Ising dimerized zigzag chain, with J₁, J₂, J₃, J₄, J₅ and h

Each cell of an infinite dimerized zigzag chain has spins a and b, each ±1. A prime marks a spin of the previous cell, and a double prime one of the cell before that. The energy is the sum over cells of w = J₁ab + J₂ab′ + J₃(aa′ + bb′) + J₄ba′ + J₅ab″ − h(a + b). Bound the least energy per cell, E₀, over all sequences, for (J₁, J₂, J₃, J₄, J₅, h) = (9, −5, −3, 8, −2, 3), (1, 1, 1, 1, 1, 1) and (−1, 2, 1, −2, −2, 2).

Write a cell (a, b) as U = ++, X = +−, Y = −+ or D = −−. A sequence is a walk v → v′ on 16 states, the last two cells, and w(x) is the cost of appending x. For any function u, u(v′) − u(v) telescopes, so E₀ ≥ min [w + u(v′) − u(v)] over all steps. Any cycle's mean cost is an upper bound, and the best u reaches the minimum mean cycle.

For (9, −5, −3, 8, −2, 3), no step is cheaper than appending X to UU, so E₀ ≥ −9 − 5 − 8 − 2 = −24. Howard's policy iteration chooses one step p from each state, at first the cheapest. It keeps the best cycle, reroutes the states that miss it, and solves u(v) = w − (cycle mean) + u(v′) along p. The next round takes the steps of least w + u(v′). The table gives each round's p, after rerouting, and its u.

v | w(U) | w(X) | w(Y) | w(D) | p₁ | u₁ | p₂ | u₂
UU | −2 | −24 | 6 | 20 | X | −12 | X | −22/3
UX | 14 | −20 | 2 | 4 | X | −4 | X | 0
UY | −12 | −2 | −16 | 30 | U | −8 | U | −8/3
UD | 4 | 2 | −20 | 14 | Y | −16 | Y | −28/3
XU | 2 | −20 | 2 | 16 | X | −8 | X | −10/3
XX | 18 | −16 | −2 | 0 | X | 0 | D | 10/3
XY | −8 | 2 | −20 | 26 | Y | −12 | Y | −6
XD | 8 | 6 | −24 | 10 | Y | −20 | Y | −40/3
YU | −2 | −24 | 6 | 20 | X | −12 | X | −22/3
YX | 14 | −20 | 2 | 4 | X | −4 | X | 0
YY | −12 | −2 | −16 | 30 | U | −8 | U | −8/3
YD | 4 | 2 | −20 | 14 | Y | −16 | Y | −28/3
DU | 2 | −20 | 2 | 16 | X | −8 | X | −10/3
DX | 18 | −16 | −2 | 0 | X | 0 | D | 10/3
DY | −8 | 2 | −20 | 26 | Y | −12 | Y | −6
DD | 8 | 6 | −24 | 10 | Y | −20 | Y | −40/3

Gaps are relative to the full range of the energy per cell, from the minimum to the maximum mean cycle, 92/3.
Round 1: repeating (X) gives E₀ ≤ −16. A worst step, XX → XD, gives E₀ ≥ −20, a gap of 13%.
Round 2: repeating (XDYYUX) gives E₀ ≤ −50/3. Take u = u₂. Then no excess Δ = w + u(v′) − u(v) + 50/3 is negative:

v | u | Δ(U) | Δ(X) | Δ(Y) | Δ(D)
UU | −22/3 | 44/3 | 0 | 82/3 | 104/3
UX | 0 | 82/3 | 0 | 38/3 | 22/3
UY | −8/3 | 0 | 52/3 | 2/3 | 40
UD | −28/3 | 80/3 | 94/3 | 0 | 80/3
XU | −10/3 | 44/3 | 0 | 58/3 | 80/3
XX | 10/3 | 28 | 2/3 | 16/3 | 0
XY | −6 | 22/3 | 74/3 | 0 | 118/3
XD | −40/3 | 104/3 | 118/3 | 0 | 80/3
YU | −22/3 | 44/3 | 0 | 82/3 | 104/3
YX | 0 | 82/3 | 0 | 38/3 | 22/3
YY | −8/3 | 0 | 52/3 | 2/3 | 40
YD | −28/3 | 80/3 | 94/3 | 0 | 80/3
DU | −10/3 | 44/3 | 0 | 58/3 | 80/3
DX | 10/3 | 28 | 2/3 | 16/3 | 0
DY | −6 | 22/3 | 74/3 | 0 | 118/3
DD | −40/3 | 104/3 | 118/3 | 0 | 80/3

Δ vanishes along YY → YU → UX → XX → XD → DY → YY, which repeats (UXXDYY), so E₀ = (J₂ + 2J₃ + 3J₅ − J₁ − 3J₄)/3 = −50/3. No other cycle ties. A cheapest fault, …(UXXDYY) Y (UXXDYY)…, pays 2/3 on YY → YY. Now vary J₃ alone. As E₀ is concave, certificates at the crossings and limits (not shown) prove the whole table.

a ground state | E₀ | range
(X) | 2J₃ − 10 | J₃ ≤ −7/2
(UXXDYY) | (2J₃ − 44)/3 | −7/2 ≤ J₃ ≤ 1
(UXXYY) | (2J₃ − 72)/5 | 1 ≤ J₃ ≤ 9/4
(UXY) | (−36 − 2J₃)/3 | 9/4 ≤ J₃ ≤ 6
(XY) | −4 − 2J₃ | J₃ ≥ 6

For (1, 1, 1, 1, 1, 1), no step is cheaper than appending U to XD, so E₀ ≥ 1 − 1 − 2 − 1 − 1 − 2 = −6.

v | w(U) | w(X) | w(Y) | w(D) | p₁ | u₁ | p₂ | u₂
UU | 4 | 0 | −2 | −2 | Y | 0 | D | −4/5
UX | 0 | 0 | −2 | 2 | Y | 0 | Y | 0
UY | 0 | 0 | −2 | 2 | Y | 0 | U | 8/5
UD | −4 | 0 | −2 | 6 | U | −2 | U | −6/5
XU | 2 | −2 | 0 | 0 | X | 0 | X | 2/5
XX | −2 | −2 | 0 | 4 | U | 0 | U | 4/5
XY | −2 | −2 | 0 | 4 | U | 0 | U | −2/5
XD | −6 | −2 | 0 | 8 | U | −4 | U | −16/5
YU | 4 | 0 | −2 | −2 | Y | 0 | D | −4/5
YX | 0 | 0 | −2 | 2 | Y | 0 | Y | 0
YY | 0 | 0 | −2 | 2 | Y | 0 | U | 8/5
YD | −4 | 0 | −2 | 6 | U | −2 | U | −6/5
DU | 2 | −2 | 0 | 0 | X | 0 | X | 2/5
DX | −2 | −2 | 0 | 4 | U | 0 | U | 4/5
DY | −2 | −2 | 0 | 4 | U | 0 | U | −2/5
DD | −6 | −2 | 0 | 8 | U | −4 | U | −16/5

Gaps are relative to the full range, 52/5.
Round 1: repeating (Y) gives E₀ ≤ −2. A worst step, UU → UD, gives E₀ ≥ −2 − 2 = −4, a gap of 19%.
Round 2: repeating (YUDUX) gives E₀ ≤ −12/5. Take u = u₂. Then no excess Δ = w + u(v′) − u(v) + 12/5 is negative:

v | u | Δ(U) | Δ(X) | Δ(Y) | Δ(D)
UU | −4/5 | 32/5 | 16/5 | 14/5 | 0
UX | 0 | 14/5 | 16/5 | 0 | 6/5
UY | 8/5 | 0 | 4/5 | 2/5 | 8/5
UD | −6/5 | 0 | 22/5 | 6/5 | 32/5
XU | 2/5 | 16/5 | 0 | 18/5 | 4/5
XX | 4/5 | 0 | 2/5 | 6/5 | 12/5
XY | −2/5 | 0 | 4/5 | 22/5 | 28/5
XD | −16/5 | 0 | 22/5 | 26/5 | 52/5
YU | −4/5 | 32/5 | 16/5 | 14/5 | 0
YX | 0 | 14/5 | 16/5 | 0 | 6/5
YY | 8/5 | 0 | 4/5 | 2/5 | 8/5
YD | −6/5 | 0 | 22/5 | 6/5 | 32/5
DU | 2/5 | 16/5 | 0 | 18/5 | 4/5
DX | 4/5 | 0 | 2/5 | 6/5 | 12/5
DY | −2/5 | 0 | 4/5 | 22/5 | 28/5
DD | −16/5 | 0 | 22/5 | 26/5 | 52/5

Δ vanishes along UD → DU → UX → XY → YU → UD, which repeats (UXYUD), so E₀ = (J₁ + J₂ − 6J₃ − 3J₄ − 3J₅ − 2h)/5 = −12/5. No other cycle ties. A cheapest fault, …(UXYUD) UD (UXYUD)…, pays 4/5 on DU → UD. Now vary J₃ alone.

a ground state | E₀ | range
(X) | 2J₃ − 4 | J₃ ≤ 7/8
(UXYUD) | (−6 − 6J₃)/5 | 7/8 ≤ J₃ ≤ 3/2
(UD) | −2J₃ | J₃ ≥ 3/2

For (−1, 2, 1, −2, −2, 2), no step is cheaper than appending U to UX, so E₀ ≥ −1 − 2 − 2 − 2 − 4 = −11.

v | w(U) | w(X) | w(Y) | w(D) | p₁ | u₁ | p₂ | u₂ | p₃ | u₃
UU | −5 | 3 | −1 | 3 | U | 0 | Y | 16/3 | Y | 16/3
UX | −11 | 1 | 1 | 9 | U | −4 | U | −10/3 | U | −10/3
UY | −3 | −3 | 5 | 1 | U | 2 | X | 0 | X | 0
UD | −9 | −5 | 7 | 7 | U | −2 | U | −4/3 | U | −4/3
XU | −1 | 7 | −5 | −1 | Y | 2 | Y | 4/3 | Y | 4/3
XX | −7 | 5 | −3 | 5 | U | 0 | U | 2/3 | U | 2/3
XY | 1 | 1 | 1 | −3 | D | 0 | D | 2 | D | 2
XD | −5 | −1 | 3 | 3 | U | 2 | U | 8/3 | U | 8/3
YU | −5 | 3 | −1 | 3 | U | 0 | U | 20/3 | Y | 16/3
YX | −11 | 1 | 1 | 9 | U | −4 | U | −10/3 | U | −10/3
YY | −3 | −3 | 5 | 1 | U | 2 | X | 0 | X | 0
YD | −9 | −5 | 7 | 7 | U | −2 | U | −4/3 | U | −4/3
DU | −1 | 7 | −5 | −1 | Y | 2 | Y | 4/3 | Y | 4/3
DX | −7 | 5 | −3 | 5 | U | 0 | U | 2/3 | U | 2/3
DY | 1 | 1 | 1 | −3 | D | 0 | D | 2 | D | 2
DD | −5 | −1 | 3 | 3 | U | 2 | U | 8/3 | U | 8/3

Gaps are relative to the full range, 34/3.
Round 1: repeating (U) gives E₀ ≤ −5. A worst step, UY → YX, gives E₀ ≥ −3 − 4 − 2 = −9, a gap of 35%.
Round 2: repeating (XUY) gives E₀ ≤ −19/3. The worst step, YU → UY, gives E₀ ≥ −1 − 20/3 = −23/3, a gap of 12%.
Round 3: repeating (XUY) gives E₀ ≤ −19/3. Take u = u₃. Then no excess Δ = w + u(v′) − u(v) + 19/3 is negative:

v | u | Δ(U) | Δ(X) | Δ(Y) | Δ(D)
UU | 16/3 | 4/3 | 2/3 | 0 | 8/3
UX | −10/3 | 0 | 34/3 | 38/3 | 64/3
UY | 0 | 26/3 | 0 | 34/3 | 6
UD | −4/3 | 0 | 10/3 | 50/3 | 52/3
XU | 4/3 | 28/3 | 26/3 | 0 | 8/3
XX | 2/3 | 0 | 34/3 | 14/3 | 40/3
XY | 2 | 32/3 | 2 | 16/3 | 0
XD | 8/3 | 0 | 10/3 | 26/3 | 28/3
YU | 16/3 | 4/3 | 2/3 | 0 | 8/3
YX | −10/3 | 0 | 34/3 | 38/3 | 64/3
YY | 0 | 26/3 | 0 | 34/3 | 6
YD | −4/3 | 0 | 10/3 | 50/3 | 52/3
DU | 4/3 | 28/3 | 26/3 | 0 | 8/3
DX | 2/3 | 0 | 34/3 | 14/3 | 40/3
DY | 2 | 32/3 | 2 | 16/3 | 0
DD | 8/3 | 0 | 10/3 | 26/3 | 28/3

Δ vanishes along YX → XU → UY → YX, which repeats (UYX), so E₀ = (3J₄ + 3J₅ − J₁ − J₂ − 2J₃ − 2h)/3 = −19/3. No other cycle ties. A cheapest fault, …(UYX) UDUYX (UYX)…, pays 8/3 on XU → UD. Now vary J₃ alone.

a ground state | E₀ | range
(U) | 2J₃ − 7 | J₃ ≤ 1/2
(UYX) | (−17 − 2J₃)/3 | 1/2 ≤ J₃ ≤ 2
(UD) | −3 − 2J₃ | J₃ ≥ 2